A wire network of nine cells at flux 1/12 per square

· 1 2 3 ·
· 4 5 6 7
8 4 · 9 ·

Equal digits mark the unit squares of one cell, and thin wires follow the cells' outlines. With f = 1/12 flux quanta per square, bound the lowest eigenvalue λ of (−i d/ds − a)², where a is the vector potential along a wire and junctions are Kirchhoff. In a superconductor, λ sets the Little–Parks shift of Tc.

Bounds are rounded outwards (lower ones down, upper ones up). Percentages come from the printed bounds.

From the picture's lower left corner, the junctions are at A(2, 3), B(3, 3), C(1, 2), D(2, 2), E(3, 2), F(4, 2), G(1, 1), H(2, 1), I(3, 1), J(4, 1), K(1, 0). A ring of length P whose flux is δ from an integer costs at least (2πδ/P)². Share out each wire's kinetic energy among rings:

cells enclosed | wires | P | flux | level | share | share×level ≥
1 | AC AD CD | 4 | 1/12 | π²/576 | 1/2 | 0.0085
3 | BE BF EF | 4 | 1/12 | π²/576 | 1/4 | 0.0042
7 | FJ FJ′ | 4 | 1/12 | π²/576 | 1/4 | 0.0042
8 | GK GK′ | 4 | 1/12 | π²/576 | 1/2 | 0.0085
9 | IJ IJ′ | 4 | 1/12 | π²/576 | 1/4 | 0.0042
3, 6 | BE BF EI FJ IJ | 6 | 1/6 | π²/324 | 1/4 | 0.0076
4, 8 | CD CG DH GK′ HK | 8 | 1/4 | π²/256 | 1/4 | 0.0096
1, 2, 4 | AB AC BE CG DE DH GK HK | 10 | 1/3 | π²/225 | 1/4 | 0.0109
2, 3, 6 | AB AD BF DE EI FJ IJ | 8 | 1/4 | π²/256 | 1/4 | 0.0096
6, 7, 9 | EF EI FJ′ IJ′ | 8 | 1/4 | π²/256 | 1/4 | 0.0096
5, 6, 7, 9 | DE DH EF FJ′ HI IJ′ | 10 | 1/3 | π²/225 | 1/2 | 0.0219
1, 2, 4, 5, 8 | AB AC BE CG EI GK′ HI HK | 12 | 1/2 | π²/144 | 1/4 | 0.0171
2, 3, 4, 5, 6 | AB AD BF CD CG FJ GK HI HK IJ | 12 | 1/2 | π²/144 | 1/4 | 0.0171

No wire's shares may exceed 1 in all, and each wire collects share×level from every ring through it. The phase θ is for later.

wire | cells beside it | ℓ | θ = 2πf∫x dy | share used | cost per probability
AB | 2 | 1 | 0 | 1 | 0.0109 + 0.0096 + 0.0171 + 0.0171 = 0.0547
AC | 1 | 2 | −π/6 | 1 | 0.0085 + 0.0109 + 0.0171 = 0.0365
AD | 1, 2 | 1 | −π/3 | 1 | 0.0085 + 0.0096 + 0.0171 = 0.0352
BE | 2, 3 | 1 | −π/2 | 1 | 0.0042 + 0.0076 + 0.0109 + 0.0171 = 0.0398
BF | 3 | 2 | −2π/3 | 1 | 0.0042 + 0.0076 + 0.0096 + 0.0171 = 0.0385
CD | 1, 4 | 1 | 0 | 1 | 0.0085 + 0.0096 + 0.0171 = 0.0352
CG | 4 | 1 | −π/6 | 1 | 0.0096 + 0.0109 + 0.0171 + 0.0171 = 0.0547
DE | 2, 5 | 1 | 0 | 1 | 0.0109 + 0.0096 + 0.0219 = 0.0424
DH | 4, 5 | 1 | −π/3 | 1 | 0.0096 + 0.0109 + 0.0219 = 0.0424
EF | 3, 6 | 1 | 0 | 1 | 0.0042 + 0.0096 + 0.0219 = 0.0357
EI | 5, 6 | 1 | −π/2 | 1 | 0.0076 + 0.0096 + 0.0096 + 0.0171 = 0.0439
FJ | 6, 7 | 1 | −2π/3 | 1 | 0.0042 + 0.0076 + 0.0096 + 0.0171 = 0.0385
FJ′ | 7 | 3 | −5π/6 | 1 | 0.0042 + 0.0096 + 0.0219 = 0.0357
GK | 4, 8 | 1 | −π/6 | 1 | 0.0085 + 0.0109 + 0.0171 = 0.0365
GK′ | 8 | 3 | 0 | 1 | 0.0085 + 0.0096 + 0.0171 = 0.0352
HI | 5 | 1 | 0 | 1 | 0.0219 + 0.0171 + 0.0171 = 0.0561
HK | 4 | 2 | −π/3 | 1 | 0.0096 + 0.0109 + 0.0171 + 0.0171 = 0.0547
IJ | 6, 9 | 1 | 0 | 1 | 0.0042 + 0.0076 + 0.0096 + 0.0171 = 0.0385
IJ′ | 9 | 3 | π/6 | 1 | 0.0042 + 0.0096 + 0.0219 = 0.0357

The cheapest wire bounds the whole, so λ ≥ 0.0352, set by AD, CD and GK′. From above, London's trial state has constant modulus. If its phase winds (0, 0, 0, 0, 0, 0, 0, 0, 0) times around the cells, its loop currents 2πj obey Kirchhoff's equations, with lengths as resistances and winding − flux as the source:

4j₁ − j₂ − j₄ = −1/12
−j₁ + 4j₂ − j₃ − j₅ = −1/12
−j₂ + 4j₃ − j₆ = −1/12
−j₁ + 6j₄ − j₅ − j₈ = −1/6
−j₂ − j₄ + 4j₅ − j₆ = −1/12
−j₃ − j₅ + 4j₆ − j₇ − j₉ = −1/12
−j₆ + 4j₇ = −1/12
−j₄ + 4j₈ = −1/12
−j₆ + 4j₉ = −1/12

Thus j ≈ (−0.0501, −0.0639, −0.0545, −0.0531, −0.0677, −0.0706, −0.0385, −0.0341, −0.0385), and Σj×(right side) ≈ 0.04368. Times 4π², over the total length 28, this gives λ ≤ 0.06159. The windings (0, 0, 0, 1, 0, 0, 0, 0, 0) give the next-lowest value, 0.1864.

Solving on each wire gives an exact count. The levels below k² number Σ⌊kℓ/π⌋ plus the negative pivots of the Hermitian matrix with diagonal Σ cot kℓ and off-diagonals −Σexp(iθ)/sin kℓ.

Here every kℓ is below π, so only the pivots count.

k | pivots, A to K | count
0.2464 | 9.81, 8.10, 9.26, 11.1, 11.5, 7.95, 6.61, 7.69, 7.96, 1.25, 0.0028 | 0
0.2465 | 9.81, 8.10, 9.26, 11.1, 11.5, 7.95, 6.60, 7.68, 7.96, 1.24, −0.0029 | 1

The count gives 0.060712 ≤ λ ≤ 0.060763. The rings reach 58% of that upper bound, and London's exceeds it by 1.4%.

The three methods at this and other fields:

flux f | rings' bound, best shares | λ | London's bound | windings
1/12 | 0.0379 | 0.060712 to 0.060763 | 0.0616 | (0, 0, 0, 0, 0, 0, 0, 0, 0)
1/6 | 0.100 | 0.178 to 0.179 | 0.222 | (0, 0, 0, 1, 0, 0, 0, 0, 0)
1/4 | 0.123 | 0.229 to 0.230 | 0.330 | (0, 0, 0, 1, 0, 1, 0, 0, 0)
1/3 | 0.0937 | 0.276 to 0.277 | 0.397 | (0, 1, 0, 1, 0, 1, 0, 0, 0)
5/12 | 0.0660 | 0.339 to 0.340 | 0.422 | (0, 1, 0, 1, 0, 1, 0, 0, 0)
1/2 | 0.154 | 0.400 to 0.401 | 0.539 | (0, 1, 0, 1, 0, 1, 0, 1, 0)